Bounds from the relative motion of a pair: 3 electrons (2 up, 1 down) in a 2D trap at coupling 2

In the 2D continuum and in oscillator units, 3 electrons (2 up, 1 down) have H = Σ (pᵢ² + rᵢ²)/2 + Σ 2/rᵢⱼ, with three pairs. Bound the lowest energy E.

Final and intermediate bounds are rounded outwards (lower ones down, upper ones up), with their coefficients rounded in the safe direction. Gaps come from the printed bounds.

1. Hall and Post's identity. Σ pᵢ² = ((Σ pᵢ)² + Σ (pᵢ − pⱼ)²)/3, and the same holds for positions. So H is the centre of mass, at 1, plus 2/3 of a sum over pairs of h = −∇² + r²/4 + 3/r. Total spin at least 1/2 makes at least 3·3·1/8 + 3/8 = 3/2 of the 3 pairs triplets on average, and those are odd in r. Odd levels lie higher, so that least number is the worst case.

2. The pair. If φu > 0 and Q = r(h − ε)(φu)/φ ≥ 0, then h ≥ ε at that angular momentum, by Barta's inequality. The polynomial u is the series solution of Q = 0, cut off and rounded down.
Even pairs are lowest at ℓ = 0.
ε = 3.07, φ = exp(−0.165r²): Q = −ru″ − (1 − 0.66r²)u′ + (3 − 2.41r + 0.1411r³)u.
Then u = 1 + 3r gives Q ≥ 6.59r − 5.25r² + 0.141r³ + 0.423r⁴ ≥ r(r − 1.926)²(1.7703 + 0.423r), term by term.
ε = 3.293, φ = exp(−0.24r²): Q = −ru″ − (1 − 0.96r²)u′ + (3 − 2.333r + 0.0196r³)u.
Then u = 1 + 3r + 1.66r² gives Q ≥ 0.027r + 0.861r² − 0.6660r³ + 0.0588r⁴ + 0.03253r⁵ ≥ r²(r − 2.1)²(0.195 + 0.03253r), term by term.
Odd pairs are lowest at ℓ = 1.
ε = 3.58, φ = r·exp(−0.225r²): Q = −ru″ − (3 − 0.9r²)u′ + (3 − 1.78r + 0.0475r³)u.
Then u = 1 + r gives Q ≥ 1.22r − 0.88r² + 0.0475r³ + 0.0475r⁴ ≥ r(r − 2.18)²(0.2546 + 0.0475r), term by term.
The first polynomials give E ≥ 1 + 3.07 + 3.58 = 7.65, and the last E ≥ 1 + 3.293 + 3.58 = 7.873.

3. A trial state. Fill the unit oscillator's orbitals, labelled by right and left circular quanta: (0,0) (1,0) for spin up; (0,0) for spin down. The pair distribution follows from the form factors ⟨a|e^(ik·r)|b⟩, quoted without e^(−x/2), where x = k²/2. Each mode contributes the Laguerre polynomial Lₙ(y) on the diagonal, and the squared modulus (m!/n!)y^(n−m)[Lₘ^(n−m)(y)]² between m < n quanta, with y = x/2. The squared form factors between different orbitals are x/2 for (0,0)(1,0).
The diagonal form factors sum to 3 − x/2, whose square is 9 − 3x + x²/4.
Exchange removes the sum of all squared moduli, 2 + x²/4 (spin up) and 1 (spin down).
Halving the rest, Σ⟨e^(ik·rᵢⱼ)⟩ = (3 − 3x/2)e^(−x). By Fourier transformation, xʲe^(−x) adds to ⟨rˢ⟩ the Gaussian's value times (−s/2)(1 − s/2)…(j − 1 − s/2).
In Σ⟨1/rᵢⱼ⟩ the powers of x count as 1, 1/2 times √(π/2), which gives (3 − 3/4)·√(π/2) ≤ 2.8200.
No particle can lose a quantum, so the centre of mass is in its ground state, and the relative motion has the oscillator energy 1 + 2 = 3, half of it kinetic.

4. The upper bound. Stretching only the relative coordinates by t gives ⟨H⟩ ≤ 1 + 3/(2t²) + 3t²/2 + 5.64/t. At t = 1.38, E ≤ 8.732.

Result: 7.873 ≤ E ≤ 8.732. Relative to the trial energy's rise above the free level, 8.732 − 4 = 4.732, the gaps are 22.9% (first polynomial) and 18.2% (last polynomial). The pair's numerical solution, which guided each ε, would raise 7.873 to 7.965 (uncertified).

Second case. 3 electrons (2 up, 1 down) have H = Σ (pᵢ² + rᵢ²)/2 + Σ 3.3/rᵢⱼ, with three pairs.

1. Hall and Post's identity. Σ pᵢ² = ((Σ pᵢ)² + Σ (pᵢ − pⱼ)²)/3, and the same holds for positions. So H is the centre of mass, at 1, plus 2/3 of a sum over pairs of h = −∇² + r²/4 + 4.95/r. Total spin at least 1/2 makes at least 3·3·1/8 + 3/8 = 3/2 of the 3 pairs triplets on average, and those are odd in r.

2. The pair.
Even pairs are lowest at ℓ = 0.
ε = 3.9, φ = exp(−0.125r²): Q = −ru″ − (1 − 0.5r²)u′ + (4.95 − 3.4r + 0.1875r³)u.
Then u = 1 + 4.9r gives Q ≥ 0.05 + 20.8r − 14.3r² + 0.187r³ + 0.918r⁴ ≥ r(r − 2.212)²(4.2482 + 0.918r), term by term.
ε = 4.18, φ = exp(−0.205r²): Q = −ru″ − (1 − 0.82r²)u′ + (4.95 − 3.36r + 0.0819r³)u.
Then u = 1 + 4.9r + 5.2r² gives Q ≥ 0.05 + 0.095r + 13.2r² − 8.87r³ + 0.401r⁴ + 0.425r⁵ ≥ r²(r − 2.342)²(2.3917 + 0.425r), term by term.
ε = 4.299, φ = exp(−0.245r²): Q = −ru″ − (1 − 0.98r²)u′ + (4.95 − 3.319r + 0.0099r³)u.
Then u = 1 + 4.95r + 5.29r² + 1.62r³ gives Q ≥ 0.0235r + 0.02745r² + 0.8397r³ − 0.5650r⁴ + 0.05237r⁵ + 0.01603r⁶ ≥ r³(r − 2.51)²(0.1328 + 0.01603r), term by term.
Odd pairs are lowest at ℓ = 1.
ε = 4.38, φ = r·exp(−0.2r²): Q = −ru″ − (3 − 0.8r²)u′ + (4.95 − 2.78r + 0.09r³)u.
Then u = 1 + 1.6r gives Q ≥ 0.15 + 5.14r − 3.17r² + 0.09r³ + 0.144r⁴ ≥ r(r − 2.51)²(0.8128 + 0.144r), term by term.
ε = 4.522, φ = r·exp(−0.24r²): Q = −ru″ − (3 − 0.96r²)u′ + (4.95 − 2.602r + 0.0196r³)u.
Then u = 1 + 1.65r + 0.695r² gives Q ≥ 0.0055r + 0.7309r² − 0.4544r³ + 0.03234r⁴ + 0.01362r⁵ ≥ r²(r − 2.64)²(0.1042 + 0.01362r), term by term.
The first polynomials give E ≥ 1 + 3.9 + 4.38 = 9.28, and the last E ≥ 1 + 4.299 + 4.522 = 9.821.

3. A trial state. As in the last case.

4. The upper bound. Stretching only the relative coordinates by t gives ⟨H⟩ ≤ 1 + 3/(2t²) + 3t²/2 + 9.306/t. At t = 1.55, E ≤ 11.232.

Result: 9.821 ≤ E ≤ 11.232. Relative to the trial energy's rise above the free level, 11.232 − 4 = 7.232, the gaps are 27.0% (first polynomial) and 19.5% (last polynomial). The pair's numerical solution would raise 9.821 to 9.853 (uncertified).

Third case. 3 electrons (2 up, 1 down) have H = Σ (pᵢ² + rᵢ²)/2 + Σ 4.7/rᵢⱼ, with three pairs.

1. Hall and Post's identity. Σ pᵢ² = ((Σ pᵢ)² + Σ (pᵢ − pⱼ)²)/3, and the same holds for positions. So H is the centre of mass, at 1, plus 2/3 of a sum over pairs of h = −∇² + r²/4 + 7.05/r. Total spin at least 1/2 makes at least 3·3·1/8 + 3/8 = 3/2 of the 3 pairs triplets on average, and those are odd in r.

2. The pair.
Even pairs are lowest at ℓ = 0.
ε = 4.8, φ = exp(−0.125r²): Q = −ru″ − (1 − 0.5r²)u′ + (7.05 − 4.3r + 0.1875r³)u.
Then u = 1 + 7.0r gives Q ≥ 0.05 + 45.0r − 26.6r² + 0.187r³ + 1.31r⁴ ≥ r(r − 2.555)²(6.8811 + 1.31r), term by term.
ε = 5.01, φ = exp(−0.18r²): Q = −ru″ − (1 − 0.72r²)u′ + (7.05 − 4.29r + 0.1204r³)u.
Then u = 1 + 7.0r + 11r² gives Q ≥ 0.05 + 1.06r + 52.5r² − 31.3r³ + 0.842r⁴ + 1.32r⁵ ≥ r²(r − 2.607)²(7.7244 + 1.32r), term by term.
ε = 5.16, φ = exp(−0.225r²): Q = −ru″ − (1 − 0.9r²)u′ + (7.05 − 4.26r + 0.0475r³)u.
Then u = 1 + 7.0r + 11r² + 6.0r³ gives Q ≥ 0.05 + 1.09r + 0.03r² + 15.2r³ − 9.03r⁴ + 0.522r⁵ + 0.285r⁶ ≥ r³(r − 2.7)²(2.06 + 0.285r), term by term.
Odd pairs are lowest at ℓ = 1.
ε = 5.12, φ = r·exp(−0.155r²): Q = −ru″ − (3 − 0.62r²)u′ + (7.05 − 3.88r + 0.1539r³)u.
Then u = 1 + 2.3r gives Q ≥ 0.15 + 12.3r − 7.50r² + 0.153r³ + 0.353r⁴ ≥ r(r − 2.521)²(1.9328 + 0.353r), term by term.
ε = 5.34, φ = r·exp(−0.22r²): Q = −ru″ − (3 − 0.88r²)u′ + (7.05 − 3.58r + 0.0564r³)u.
Then u = 1 + 2.35r + 1.62r² gives Q ≥ 0.0275r + 5.076r² − 2.892r³ + 0.1325r⁴ + 0.09136r⁵ ≥ r²(r − 2.801)²(0.64429 + 0.09136r), term by term.
ε = 5.409, φ = r·exp(−0.245r²): Q = −ru″ − (3 − 0.98r²)u′ + (7.05 − 3.449r + 0.0099r³)u.
Then u = 1 + 2.35r + 1.639r² + 0.3835r³ gives Q ≥ 0.0065r + 0.0003r² + 0.27310r³ − 0.17194r⁴ + 0.016226r⁵ + 0.0037966r⁶ ≥ r³(r − 2.72)²(0.03687 + 0.0037966r), term by term.
The first polynomials give E ≥ 1 + 4.8 + 5.12 = 10.92, and the last E ≥ 1 + 5.16 + 5.409 = 11.569.

3. A trial state. As in the last case.

4. The upper bound. Stretching only the relative coordinates by t gives ⟨H⟩ ≤ 1 + 3/(2t²) + 3t²/2 + 13.254/t. At t = 1.7, E ≤ 13.651.

Result: 11.569 ≤ E ≤ 13.651. Relative to the trial energy's rise above the free level, 13.651 − 4 = 9.651, the gaps are 28.3% (first polynomial) and 21.6% (last polynomial). The pair's numerical solution would raise 11.569 to 11.648 (uncertified).